Nine strictly correlated electrons in an exponential dot with a Gaussian core

In the continuous plane, nine electrons have a density ρ that is the sum of a part ∝ exp(−r²), holding 3, and a part ∝ exp(−0.4r), holding 6. Pairs at distance d repel with w = 1/d. V is the least mean repulsion of any plan, a joint distribution of the 9 positions with density ρ.

Bounds on V and on integrals are rounded outwards (lower ones down, upper ones up), and percentages come from the printed numbers unless stated otherwise. The tangent's constant term is rounded down.

For a closed-form bound, project each position stereographically to a unit vector X in three dimensions, with r = 1.4 on the equator. Then 1/d = cc′/|X − X′| for c² = 2.8/(1.96 + r²). By its tangent in |X − X′|² near 1.5², 1/|X − X′| is at least 0.7037 + 0.2963 X·X′. The pair sums are squares of Σc and ΣcX less self-terms, and a mean square is at least the squared mean. With ∫ρc ≥ 5.716, ∫ρc² ≤ 4.722 and |∫ρcX| ≥ 0.47, this gives V ≥ ½[0.7037(5.716² − 4.722) + 0.2963(0.47² − 4.722)] ≥ 9.16.

Upper bounds. The mean number N(r) within r is 1, 2, … at r = 0.582, 0.909, 1.29, 1.92, 2.97, 4.20, 5.72, 8.09. Cut ρ into 1800 thin annuli of equal weight, deal them into 200 equally likely configurations, optimize each one's angles and rotate it at random. Placing electrons at N(r) = t, 1 + t, 2 + t, … for 0 < t < 1 gives V ≤ 9.8870, the zigzag t, 2 − t, 2 + t, 4 − t, 4 + t, … gives 9.7916, and annealing the deal gives 9.7792 (5 s).

Lower bounds. Suppose w ≥ g = u(r) + u(r′) + Σ_{l≤L} K_l(r, r′) cos lθ at all radii and mutual angles θ, where each kernel K_l is positive semidefinite. Summed over all pairs and self-pairs, its term is a sum of squared multipole moments, which average at least those of ρ (zero for l > 0). So V ≥ 8∫ρu + ½∬ρρK₀ − ½Σ∫ρK_l(r, r). A semidefinite program finds g in 18 radial splines, and interval arithmetic checks it everywhere, lowering it slightly where needed. Gaps to the best plan are relative to its repulsion:
L | unknowns | V ≥ | gap | time | g at r = r′ = 2.4
0 | 171 | 8.1125 | 17% | 5 s | 0.208
1 | 342 | 9.5354 | 2.5% | 8 s | 0.285 + 0.089 cos θ
2 | 513 | 9.7569 | 0.23% | 13 s | 0.320 + 0.137 cos θ + 0.026 cos 2θ
3 | 684 | 9.7710 | 0.084% | 11 s | 0.334 + 0.160 cos θ + 0.040 cos 2θ + 0.006 cos 3θ
4 | 855 | 9.7711 | 0.083% | 9 s | 0.334 + 0.159 cos θ + 0.040 cos 2θ + 0.006 cos 3θ
Terms of g under 0.0005 in size are left out.

So 9.7711 ≤ V ≤ 9.7792. What follows is uncertified. In the best plan, multipole fluctuations account for 5% of the unrounded gap (l = 0), 12% (l = 1), 9% (l = 2) and 6% (l = 3). The rest is any other l, w − g on the plan's pairs, and discretization.

The bound's derivative approximates the Kantorovich potential v = δV/δρ; a trap −v would balance the repulsion. The last three columns are averages over the best plan, for an electron at r and for the count within r:
r | N(r) | ρ | v − v(13) | r² × outward force | distance to nearest neighbour | count's variance
0.24 | 0.19 | 1.0 | 3.95 | 0.04 | 1.1 | 0.16
0.44 | 0.61 | 0.91 | 3.78 | 0.21 | 1.1 | 0.24
0.74 | 1.48 | 0.67 | 3.42 | 0.71 | 1.1 | 0.25
1 | 2.27 | 0.45 | 3.08 | 1.27 | 1.2 | 0.43
1.4 | 3.23 | 0.22 | 2.61 | 2.10 | 1.4 | 0.19
2 | 4.09 | 0.086 | 2.06 | 3.08 | 1.8 | 0.45
2.9 | 4.94 | 0.048 | 1.51 | 4.06 | 2.4 | 0.11
3.9 | 5.77 | 0.032 | 1.11 | 5.01 | 3.2 | 0.22
5.2 | 6.69 | 0.019 | 0.770 | 5.81 | 4.2 | 0.24
6.8 | 7.53 | 0.010 | 0.494 | 6.46 | 5.6 | 0.34
9.7 | 8.40 | 0.0032 | 0.194 | 7.14 | 8.1 | 0.24
13 | 8.79 | 0.00084 | 0 | 7.62 | 10 | 0.16

How closely the rounded series for g follow w at r = r′ = 2.4 (rounded and not yet lowered, they can slightly exceed it):
θ | w | L = 1 | L = 2 | L = 4
15° | 1.596 | 0.371 | 0.475 | 0.526
30° | 0.805 | 0.362 | 0.452 | 0.492
45° | 0.544 | 0.348 | 0.417 | 0.442
60° | 0.417 | 0.330 | 0.376 | 0.388
75° | 0.342 | 0.308 | 0.333 | 0.336
90° | 0.295 | 0.285 | 0.294 | 0.294
105° | 0.263 | 0.262 | 0.262 | 0.262
120° | 0.241 | 0.241 | 0.239 | 0.241
150° | 0.216 | 0.208 | 0.214 | 0.216
180° | 0.208 | 0.196 | 0.209 | 0.209

Each program's dual is a relaxed pair distribution. In any plan 9 + 2⟨Σ_{i<j} cos lθ⟩ is a mean square, but these distributions need to keep it nonnegative only for l ≤ L:
l | L = 1 | L = 2 | L = 4 | plan
1 | 0.2 | 0.5 | 0.4 | 0.6
2 | −53 | 0.5 | 1.0 | 0.6
3 | 29 | −30 | 4 | 4
4 | 55 | 38 | 21 | 27
5 | −15 | −5 | 5 | 2.1
6 | −15 | 25 | 6 | 5

Some of the plan's configurations, as radii and angles from the outermost, with their repulsion before rounding:
7.3 at 0°, 7.0 at 100°, 5.0 at 271°, 4.6 at 186°, 1.8 at 50°, 1.4 at 322°, 1.2 at 137°, 0.99 at 231°, 0.17 at 37°: repulsion 10.0
9.1 at 0°, 7.6 at 107°, 4.5 at 201°, 3.9 at 285°, 2.2 at 42°, 1.6 at 133°, 1.0 at 322°, 0.87 at 223°, 0.30 at 77°: repulsion 9.87
12 at 0°, 6.4 at 105°, 4.9 at 276°, 3.5 at 192°, 2.6 at 16°, 1.4 at 106°, 1.2 at 291°, 0.70 at 195°, 0.40 at 27°: repulsion 9.73
16 at 0°, 5.9 at 100°, 5.1 at 271°, 3.3 at 185°, 2.9 at 4°, 1.4 at 94°, 1.2 at 276°, 0.62 at 182°, 0.48 at 10°: repulsion 9.63
11 at 0°, 9.1 at 116°, 4.0 at 226°, 3.1 at 307°, 2.4 at 48°, 2.3 at 148°, 0.76 at 227°, 0.72 at 338°, 0.55 at 102°: repulsion 9.63